Ground-state bootstrap of two coupled Kerr oscillators with two-photon driving

Bosonic modes a and b have, with no cut-off on the number of quanta,
  H = a†²a² − 4a†a − 0.5(a†² + a²) + 2b†²b² − b†b + 0.25a†b†ab.
Bound its lowest eigenvalue E₀ on both sides.

Bounds, including derived ones, are rounded outwards (lower ones down, upper ones up). Widths and growth factors come from the printed numbers, and keep two significant digits.

H conserves b†b. Means are taken in a ground state, averaged over all phase rotations that fix H and complex conjugation, so they are real. The equations of motion are
  [a, H] = 2a†a² + 0.25b†ab − a† − 4a
  [b, H] = 0.25a†ab + 4b†b² − b
Stationarity, ⟨[O, H]⟩ = 0, gives
  O = a²: 4⟨a†a³⟩ + 0.5⟨b†a²b⟩ − 6⟨a²⟩ − 2⟨a†a⟩ − 1 = 0
No operator lowers the ground energy, so ⟨O†[H, O]⟩ ≥ 0:
  O = a: −2⟨a†²a²⟩ − 0.25⟨a†b†ab⟩ + ⟨a²⟩ + 4⟨a†a⟩ ≥ 0
  O = a†: 2⟨a†²a²⟩ + 0.25⟨a†b†ab⟩ − ⟨a²⟩ + 0.25⟨b†b⟩ − 4 ≥ 0
  O = b: −0.25⟨a†b†ab⟩ − 4⟨b†²b²⟩ + ⟨b†b⟩ ≥ 0
  O = b†: 0.25⟨a†b†ab⟩ + 4⟨b†²b²⟩ + 0.25⟨a†a⟩ + 7⟨b†b⟩ − 1 ≥ 0
  O = a†a: 2⟨a²⟩ ≥ 0
  O = a†b: 1.75⟨a†²b†a²b⟩ − 3.75⟨a†b†²ab²⟩ − ⟨b†a²b⟩ + 0.5⟨a†b†ab⟩ − 3.75⟨b†²b²⟩ − 3⟨b†b⟩ ≥ 0

For a short certificate, H equals −7.9 + 1.666(b†²)(b²) + v†Gv, where the positive pivots of G's Gaussian elimination show that it is a sum of squares:
  v = (a², b†b, a†a, a†², 1), G = [0.0887, 0.0194, 0.137, 0, −0.56; 0.0194, 0.334, 0.125, −0.0194, −0.667; 0.137, 0.125, 0.883, −0.137, −2.4981; 0, −0.0194, −0.137, 0.0283, 0.334; −0.56, −0.667, −2.4981, 0.334, 7.8434], pivots ≈ 0.089, 0.33, 0.64, 3.4×10⁻⁴, 0.023
    v†Gv = a†²a² + 0.25a†b†ab + 0.334b†²b² − 0.5(a†² + a²) − 4a†a − b†b + 7.9
So E₀ ≥ −7.9.

By themselves, squares O†O with O above degree 2 add nothing, since their leading terms can't cancel. They count in the rows that impose both ⟨O†O⟩ ≥ 0 and ⟨O†[H, O]⟩ ≥ 0. The table has the least and greatest ⟨H⟩ that the constraints allow, for all O up to a degree, from exactly checked semidefinite duals. The width between them is relative to 1.30, the best upper bound's gain over the best coherent state, whose energy is about −6.268.

constraints | free moments | lower | upper | width | seconds
squares only | 9 | −7.87 | none | — | 0.07
both, degree 2 | 13 | −7.80 | −2.45 | 4.1 | 0.2
both, degree 3 | 22 | −7.69 | −7.06 | 0.48 | 0.4
both, degree 4 | 33 | −7.5762 | −7.38 | 0.15 | 0.7
both, degree 5 | 46 | −7.56962967 | −7.5610 | 0.0066 | 2
both, degree 6 | 61 | −7.56962967 | −7.56962966 | 7.7×10⁻⁹ | 7

A trial state with 30 oscillator states a mode gives E₀ ≤ −7.56962966. With constraints left out at degree 5, and a looser tolerance that alone can cost up to 2×10⁻⁸, each bound's distance from the opposite end of the best interval, [−7.56962967, −7.56962966], grows by the factor in brackets:

restriction | lower | upper
O above degree 2 only annihilates | −7.68 (×1.1×10⁷) | −3.61 (×460)
O above degree 2 has at most one creation operator | −7.654 (×8.4×10⁶) | −6.61 (×110)
no O above degree 2 mixes modes | −7.71 (×1.4×10⁷) | −6.28 (×150)
⟨O†[H, O]⟩ ≥ 0 only to degree 4, stationarity kept | −7.56962967 (×1.0) | −7.502 (×7.8)
⟨O†O⟩ only to degree 4 | −7.56962968 (×2.0) | −7.556 (×1.6)

With ⟨H⟩ at most the trial state's energy, the constraints bound other means, beside uncertified values.

mean of | certified at degree 5 | an optimum with squares only
a†a | [2.50888, 2.50889] | 2.69
b†b | [0.99999, 1.00001] | 1.00
a†²a² | [4.69453, 4.69454] | 5.13
a†² + a² | [3.71166, 3.71167] | 3.84
a†b†ab | [2.50888, 2.50889] | 2.69

The best coherent state, rounded to a = 1.6 and b = −0.3, gives E₀ ≤ −6.262. On the Fock states |0, 1⟩, |2, 1⟩, |4, 1⟩, |6, 1⟩, |8, 1⟩,
  H = [−1, −0.5√2, 0, 0, 0; −0.5√2, −6.5, −√3, 0, 0; 0, −√3, −4, −0.5√30, 0; 0, 0, −0.5√30, 6.5, −√14; 0, 0, 0, −√14, 25],
and the vector (0.11, 1, 0.57, 0.12, 0.01) gives E₀ ≤ −7.56886. The ratio ⟨a†²a²⟩/⟨a†a⟩² is in [0.7458, 0.7459], so the number distribution is narrower than Poisson's.